Freezing one spin at a time: a lower bound for a 12-site piece of the triangular lattice in the Hubbard model

The sites, with one orbital each, lie on a triangular grid:

       1   2
 3   4   5   6   7
   8       9      10
        11  12

The 17 nearest-neighbour bonds are 1–2, 3–4–5–6–7, 11–12, 1–4, 1–5, 2–5, 2–6, 3–8, 4–8, 5–9, 6–9, 7–10, 9–11 and 9–12. The Hamiltonian is H = −t Σ hᵢⱼ + U Σ nᵢ↑nᵢ↓, where hᵢⱼ = Σσ (c†ᵢσ cⱼσ + h.c.) hops along a bond. Here t = −1 and U = 4, so energies are in units of |t|.

We bound E₀, the lowest energy of this finite lattice model with 10 electrons, from below using only 12×12 matrices.

Bounds are rounded outwards (lower ones down, upper ones up), unless marked “about”. Gaps and percentages come from the printed numbers.

The one-electron levels are −2.126, −1.840, −1.499, −1 (twice), −0.862, −0.399, 0.233, 1.186, 1.661, 2.197 and 3.450, so 10 free electrons close a shell below a gap of 0.138. Minimizing the one-body part and the interaction separately gives about −14.93. From above, the best determinant found, with Sᶻ = 1, gives −8.443 and a Lanczos vector of spin 1 over 627,264 determinants gives E₀ ≤ −9.526, a correlation energy of 1.083.

Every multiplet has a state with five electrons of each spin. Write H = H↑ + H↓, where H↑ has the up spins' one-body terms and half of the interaction. The down electrons don't move in H↑ (a Falicov–Kimball model), so its minimum is found by freezing them on five sites, raising those by 2, and filling the lowest five levels. H↓ has the same minimum. There are 792 patterns, in 428 symmetry classes, and all were bounded in interval arithmetic in 0.01 s. These are the lowest eight and the highest two. A bond is cut if just one of its ends holds a frozen electron.

frozen on | equivalent patterns | bonds cut | moving electrons there | energy ≥
{1, 7, 10, 11, 12} | 1 | 6 | 0.30 | −5.8148
{2, 3, 6, 8, 10} | 1 | 8 | 0.44 | −5.7543
{1, 2, 7, 10, 11} | 2 | 7 | 0.45 | −5.7483
{1, 3, 7, 8, 10} | 1 | 6 | 0.34 | −5.7401
{1, 2, 5, 7, 10} | 1 | 6 | 0.49 | −5.7301
{7, 9, 10, 11, 12} | 1 | 3 | 0.33 | −5.6987
{3, 6, 7, 8, 10} | 1 | 5 | 0.31 | −5.6929
{1, 2, 10, 11, 12} | 1 | 7 | 0.42 | −5.6681
{1, 4, 5, 6, 9} | 1 | 8 | 0.86 | −4.3690
{4, 5, 6, 7, 9} | 1 | 9 | 0.90 | −4.3613

With {1, 7, 10, 11, 12} frozen, the filled levels are −1.987, −1.598, −1, −0.936 and −0.293, and the next is 0.818. Before rounding, the filled levels add up to the table's first energy, so E₀ ≥ 2×(−5.8148) = −11.6296. That closes 61% of the distance from −14.93 to the upper bound and leaves 194% of the correlation energy.

Nothing yet makes the frozen and the moving electrons share one density, as the two spins do at Sᶻ = 0 in any multiplet. Adding Σ wᵢ(nᵢ↑ − nᵢ↓) to H↑ and subtracting it from H↓ leaves H unchanged, and keeps the halves mirror images. A moving electron now pays wᵢ and a frozen one −wᵢ. The table gives mean densities per spin and site for the pattern above, each rounded on its own, and tuned values of w, with w₁ = 0.

equivalent sites | frozen | moving | trial state | w
1 | 1 | 0.15 | 0.42 | 0
2 | 0 | 0.79 | 0.42 | −0.03
3, 8 | 0 | 0.65 | 0.38 | 0.02
4 | 0 | 0.66 | 0.44 | 0.2
5 | 0 | 0.66 | 0.42 | 0.29
6 | 0 | 0.59 | 0.42 | 0.09
7 | 1 | 0.06 | 0.46 | −0.01
9 | 0 | 0.69 | 0.44 | 0.16
10 | 1 | 0.01 | 0.46 | −0.14
11, 12 | 1 | 0.04 | 0.38 | 0.02

lowest patterns now | bonds cut | filled levels' sum ≥ | Σw over the pattern | energy ≥
{2, 3, 4, 5, 6} | 8 | −4.8775 | 0.57 | −5.4475
{1, 2, 5, 7, 10} | 6 | −5.3354 | 0.11 | −5.4454
{2, 3, 4, 5, 8} | 6 | −4.9449 | 0.5 | −5.4449
{1, 2, 5, 6, 10} | 6 | −5.2325 | 0.21 | −5.4425
{6, 9, 10, 11, 12} | 5 | −5.2884 | 0.15 | −5.4384
{2, 5, 6, 11, 12} | 8 | −5.0474 | 0.39 | −5.4374

So E₀ ≥ 2×(−5.4475) = −10.8950, and the gap shrinks by 35%, to 126% of the correlation energy. For other U and electron numbers N the same steps give:

U | N | a lowest pattern at w = 0 | bonds cut | E₀ ≥ | with tuned w | E₀ ≤ (determinant)
−4 | 10 | {1, 3, 5, 6, 11} | 12 | −28.249 | −27.932 | −25.986
0.5 | 10 | {1, 2, 6, 7, 10} | 5 | −14.288 | −13.998 | −13.781
2 | 10 | {1, 2, 5, 7, 10} | 6 | −12.752 | −12.240 | −10.960
8 | 10 | {1, 7, 10, 11, 12} | 6 | −10.819 | −9.856 | −6.410
16 | 10 | {1, 7, 10, 11, 12} | 6 | −10.199 | −9.211 | −5.825
4 | 4 | {3, 11} | 4 | −7.837 | −7.229 | −6.505
4 | 6 | {3, 10, 11} | 5 | −10.649 | −9.285 | −8.499
4 | 8 | {7, 10, 11, 12} | 3 | −12.158 | −10.956 | −9.366
4 | 12 | {2, 3, 4, 6, 10, 11} | 12 | −8.962 | −8.771 | −6.158
4 | 14 | {1, 3, 4, 6, 9, 10, 11} | 12 | −4.376 | −4.027 | −1.765
4 | 16 | {3, 4, 5, 6, 7, 9, 11, 12} | 7 | 2.085 | 2.439 | 4.243